Order of two Bloch levels at k = (1/2, 1/2, 0) in a base-centred orthorhombic lattice with space group Cmcm

A particle in the infinite continuum has H = −∇² + V, with

V = −2.5 C₁ + 2 C₂
C₁ = cos x sin y sin z
C₂ = cos x cos y cos 2z

The coordinates are the phases bᵢ·r of the conventional cell's reciprocal basis, so ∇² = ∂x² + 0.75∂y² + 1.25∂z², with energies in units of ħ²b₁²/2m. Reciprocal vectors G = (h, j, l) have integer entries with h + j even, and |G|² = h² + 0.75j² + 1.25l².

At Bloch vector k = (1/2, 1/2, 0), sector A is even under (x, y, z) → (x, y, −z + π), and odd under (−x, −y, −z). Sector B is even under (x, y, −z + π) and (−x, −y, −z). Bound their lowest levels, E_A and E_B, and Δ = E_B − E_A.

Bounds are rounded outwards (lower ones down, upper ones up). Percentages and bounds on Δ come from the printed numbers.

Term by term V ≥ −(2.5×1 + 2×1) = −4.5, and subdividing the cell proves V ≥ v = −3.21.

Sector A has symmetrized waves of kinetic energy 0.4375, 1.6875, 1.9375, …, of which 16 are needed.

function | kinetic energy t | mean square
f₁ = sin(x/2 + y/2) | 0.4375 | 1/2
f₂ = cos(x/2 + y/2) sin z | 1.6875 | 1/4
f₃ = sin(x/2 − 3y/2) | 1.9375 | 1/2
f₄ = sin(3x/2 − y/2) | 2.4375 | 1/2
f₅ = cos(x/2 − 3y/2) sin z | 3.1875 | 1/4
f₆ = cos(3x/2 − y/2) sin z | 3.6875 | 1/4
f₇ = sin(3x/2 + 3y/2) | 3.9375 | 1/2
f₈ = cos(3x/2 + 3y/2) sin z | 5.1875 | 1/4
f₉ = sin(x/2 + y/2) cos 2z | 5.4375 | 1/4
f₁₀ = sin(x/2 − 3y/2) cos 2z | 6.9375 | 1/4
f₁₁ = sin(3x/2 − y/2) cos 2z | 7.4375 | 1/4
f₁₂ = sin(3x/2 + 3y/2) cos 2z | 8.9375 | 1/4
f₁₃ = cos(x/2 + y/2) sin 3z | 11.6875 | 1/4
f₁₄ = cos(x/2 − 3y/2) sin 3z | 13.1875 | 1/4
f₁₅ = cos(3x/2 − y/2) sin 3z | 13.6875 | 1/4
f₁₆ = cos(3x/2 + 3y/2) sin 3z | 15.1875 | 1/4

C₁f₁ = (1/4) f₂ − (1/4) f₅ + (1/4) f₆ − (1/4) f₈
C₂f₁ = −(1/4) f₉ − (1/4) f₁₀ + (1/4) f₁₁ + (1/4) f₁₂
Vf₁ = −0.625 f₂ + 0.625 f₅ − 0.625 f₆ + 0.625 f₈ − 0.5 f₉ − 0.5 f₁₀ + 0.5 f₁₁ + 0.5 f₁₂
C₁f₂ = (1/8) f₁ − (1/8) f₃ − (1/8) f₄ + (1/8) f₇ − (1/8) f₉ + (1/8) f₁₀ + (1/8) f₁₁ − (1/8) f₁₂
C₂f₂ = −(1/8) f₂ − (1/8) f₅ − (1/8) f₆ − (1/8) f₈ + (1/8) f₁₃ + (1/8) f₁₄ + (1/8) f₁₅ + (1/8) f₁₆
Vf₂ = −0.3125 f₁ − 0.25 f₂ + 0.3125 f₃ + 0.3125 f₄ − 0.25 f₅ − 0.25 f₆ − 0.3125 f₇ − 0.25 f₈ + 0.3125 f₉ − 0.3125 f₁₀ − 0.3125 f₁₁ + 0.3125 f₁₂ + 0.25 f₁₃ + 0.25 f₁₄ + 0.25 f₁₅ + 0.25 f₁₆

So f₁ has energy θ = 0.4375, and squared couplings (after normalization) w₂ = 0.625²/2 = 0.1953125, w₅ = 0.625²/2 = 0.1953125, w₆ = 0.625²/2 = 0.1953125, w₈ = 0.625²/2 = 0.1953125, w₉ = 0.5²/2 = 0.125, w₁₀ = 0.5²/2 = 0.125, w₁₁ = 0.5²/2 = 0.125 and w₁₂ = 0.5²/2 = 0.125. Orthogonal to f₁ and f₂, H ≥ t + v ≥ 1.9375 − 3.21 = −1.2725. So E = −1.37 is a lower bound if the Schur complement of H − E on f₁ and f₂ is nonnegative. Each other function lowers that by at most the product of its couplings over t + v − E, which leaves 1/2 × [[a, b], [b, c]], with
a = 1.8075 − 0.1953125/1.3475 − 0.1953125/1.8475 − 0.1953125/3.3475 − 0.125/3.5975 − 0.125/5.0975 − 0.125/5.5975 − 0.125/7.0975 ≥ 1.399
c = 1.40375 − (25/256)/0.0975 − (25/256)/0.5975 − 0.03125/1.3475 − 0.03125/1.8475 − (25/256)/2.0975 − 0.03125/3.3475 − (25/512)/3.5975 − (25/512)/5.0975 − (25/512)/5.5975 − (25/512)/7.0975 − 0.03125/9.8475 − 0.03125/11.3475 − 0.03125/11.8475 − 0.03125/13.3475 ≥ 0.093
|b| = |−0.3125 + 0.078125/1.3475 − 0.078125/1.8475 + 0.078125/3.3475 + 0.078125/3.5975 − 0.078125/5.0975 + 0.078125/5.5975 − 0.078125/7.0975| ≤ 0.265
As a > 0 and ac ≥ b², E_A ≥ −1.37. From above, f₁ + u f₂ has energy (0.4375 − 0.625 u + 0.71875 u²)/(1 + 0.5 u²), and u = 0.54 gives E_A ≤ 0.28.

Sector B starts at t = 0.4375, 1.6875, 1.9375, …, of which 16 are needed.

function | t | mean square
g₁ = cos(x/2 + y/2) | 0.4375 | 1/2
g₂ = sin(x/2 + y/2) sin z | 1.6875 | 1/4
g₃ = cos(x/2 − 3y/2) | 1.9375 | 1/2
g₄ = cos(3x/2 − y/2) | 2.4375 | 1/2
g₅ = sin(x/2 − 3y/2) sin z | 3.1875 | 1/4
g₆ = sin(3x/2 − y/2) sin z | 3.6875 | 1/4
g₇ = cos(3x/2 + 3y/2) | 3.9375 | 1/2
g₈ = sin(3x/2 + 3y/2) sin z | 5.1875 | 1/4
g₉ = cos(x/2 + y/2) cos 2z | 5.4375 | 1/4
g₁₀ = cos(x/2 − 3y/2) cos 2z | 6.9375 | 1/4
g₁₁ = cos(3x/2 − y/2) cos 2z | 7.4375 | 1/4
g₁₂ = cos(3x/2 + 3y/2) cos 2z | 8.9375 | 1/4
g₁₃ = sin(x/2 + y/2) sin 3z | 11.6875 | 1/4
g₁₄ = sin(x/2 − 3y/2) sin 3z | 13.1875 | 1/4
g₁₅ = sin(3x/2 − y/2) sin 3z | 13.6875 | 1/4
g₁₆ = sin(3x/2 + 3y/2) sin 3z | 15.1875 | 1/4

C₁g₁ = (1/4) g₂ − (1/4) g₅ − (1/4) g₆ + (1/4) g₈
C₂g₁ = (1/4) g₉ + (1/4) g₁₀ + (1/4) g₁₁ + (1/4) g₁₂
Vg₁ = −0.625 g₂ + 0.625 g₅ + 0.625 g₆ − 0.625 g₈ + 0.5 g₉ + 0.5 g₁₀ + 0.5 g₁₁ + 0.5 g₁₂
C₁g₂ = (1/8) g₁ − (1/8) g₃ + (1/8) g₄ − (1/8) g₇ − (1/8) g₉ + (1/8) g₁₀ − (1/8) g₁₁ + (1/8) g₁₂
C₂g₂ = (1/8) g₂ + (1/8) g₅ − (1/8) g₆ − (1/8) g₈ − (1/8) g₁₃ − (1/8) g₁₄ + (1/8) g₁₅ + (1/8) g₁₆
Vg₂ = −0.3125 g₁ + 0.25 g₂ + 0.3125 g₃ − 0.3125 g₄ + 0.25 g₅ − 0.25 g₆ + 0.3125 g₇ − 0.25 g₈ + 0.3125 g₉ − 0.3125 g₁₀ + 0.3125 g₁₁ − 0.3125 g₁₂ − 0.25 g₁₃ − 0.25 g₁₄ + 0.25 g₁₅ + 0.25 g₁₆

Here θ = 0.4375, and w₂ = 0.625²/2 = 0.1953125, w₅ = 0.625²/2 = 0.1953125, w₆ = 0.625²/2 = 0.1953125, w₈ = 0.625²/2 = 0.1953125, w₉ = 0.5²/2 = 0.125, w₁₀ = 0.5²/2 = 0.125, w₁₁ = 0.5²/2 = 0.125 and w₁₂ = 0.5²/2 = 0.125. Keeping g₁ and g₂, with E = −1.36 below 1.9375 − 3.21:
a = 1.7975 − 0.1953125/1.3375 − 0.1953125/1.8375 − 0.1953125/3.3375 − 0.125/3.5875 − 0.125/5.0875 − 0.125/5.5875 − 0.125/7.0875 ≥ 1.387
c = 1.64875 − (25/256)/0.0875 − (25/256)/0.5875 − 0.03125/1.3375 − 0.03125/1.8375 − (25/256)/2.0875 − 0.03125/3.3375 − (25/512)/3.5875 − (25/512)/5.0875 − (25/512)/5.5875 − (25/512)/7.0875 − 0.03125/9.8375 − 0.03125/11.3375 − 0.03125/11.8375 − 0.03125/13.3375 ≥ 0.22
|b| = |−0.3125 − 0.078125/1.3375 + 0.078125/1.8375 − 0.078125/3.3375 − 0.078125/3.5875 + 0.078125/5.0875 − 0.078125/5.5875 + 0.078125/7.0875| ≤ 0.362
As a > 0 and ac ≥ b², E_B ≥ −1.36. From above, g₁ + u g₂ has energy (0.4375 − 0.625 u + 0.96875 u²)/(1 + 0.5 u²), and u = 0.39 gives E_B ≤ 0.32.

So far −1.64 ≤ Δ ≤ 1.69, which leaves the order open. Now let P project on a sector's n functions of least kinetic energy, listed above or not. Ritz's upper bound ignores the rest. Schur's lower bound keeps the couplings to them, but lowers V to −3.21 among them. Aronszajn's lowers W = V + 3.21 ≥ 0 to WP(PWP)⁻¹PW, and also bounds the second level, which Temple's inequality needs.

sector | n | Ritz (upper) | Schur | Aronszajn | Temple | (upper − best lower)/splitting | time
A | 1 | 0.44 | −1.64 | −1.57 | no bound | 8064% | 5 ms
A | 3 | 0.26 | −0.90 | −0.81 | no bound | 4293% | 5 ms
A | 7 | 0.12 | −0.06 | −0.05 | −0.91 | 682% | 6 ms
A | 16 | 0.054 | 0.007 | 0.010 | −0.266 | 177% | 6 ms
A | 36 | 0.0242 | 0.0221 | 0.0222 | −0.0055 | 8.0% | 10 ms
A | 80 | 0.022597 | 0.022540 | 0.022541 | 0.021086 | 0.22% | 23 ms
A | 176 | 0.02254663 | 0.02254646 | 0.02254646 | 0.02253865 | 0.00068% | 73 ms
B | 1 | 0.44 | −1.64 | −1.57 | no bound | 8064% | 5 ms
B | 3 | 0.31 | −0.88 | −0.80 | no bound | 4453% | 5 ms
B | 7 | 0.16 | −0.16 | −0.12 | −0.61 | 1123% | 4 ms
B | 16 | 0.013 | −0.009 | −0.008 | −0.108 | 84% | 6 ms
B | 36 | 0.0001 | −0.0029 | −0.0028 | −0.0303 | 12% | 10 ms
B | 80 | −0.002335 | −0.002385 | −0.002385 | −0.003247 | 0.20% | 22 ms
B | 176 | −0.00237921 | −0.00237956 | −0.00237955 | −0.00239019 | 0.0014% | 77 ms

Hence −0.02492618 ≤ Δ ≤ −0.02492567, and B is lower. Among all the levels at this k (uncertified), E_A is band 2 and E_B is band 1.

First-order perturbation theory gives Δ = 0, missing the splitting. Second order gives 0.4375 − 0.1953125/1.25 − 0.1953125/2.75 − 0.1953125/3.25 − 0.1953125/4.75 − 0.125/5 − 0.125/6.5 − 0.125/7 − 0.125/8.5 ≈ 0.0322 for A, which is provably too high, by about 39% of |Δ|. For B it gives 0.4375 − 0.1953125/1.25 − 0.1953125/2.75 − 0.1953125/3.25 − 0.1953125/4.75 − 0.125/5 − 0.125/6.5 − 0.125/7 − 0.125/8.5 ≈ 0.0322, which is provably too high, by about 139% of |Δ|.

Against E_A ≈ 0.0225, at n = 7 the Ritz value, 0.1177, is 0.0952 too high and the Schur bound, −0.0537, is 0.0762 too low. The omitted part of the state has mean kinetic energy 7.1 and mean potential −0.5 (uncertified), where the bound assumes −3.21. Giving every omitted function the least of their kinetic energies, 4.9375, makes the Schur bound −0.2316, which multiplies its error by 3.3. Using the floor −4.5 instead makes the Schur bound −0.1812, which multiplies its error by 2.7.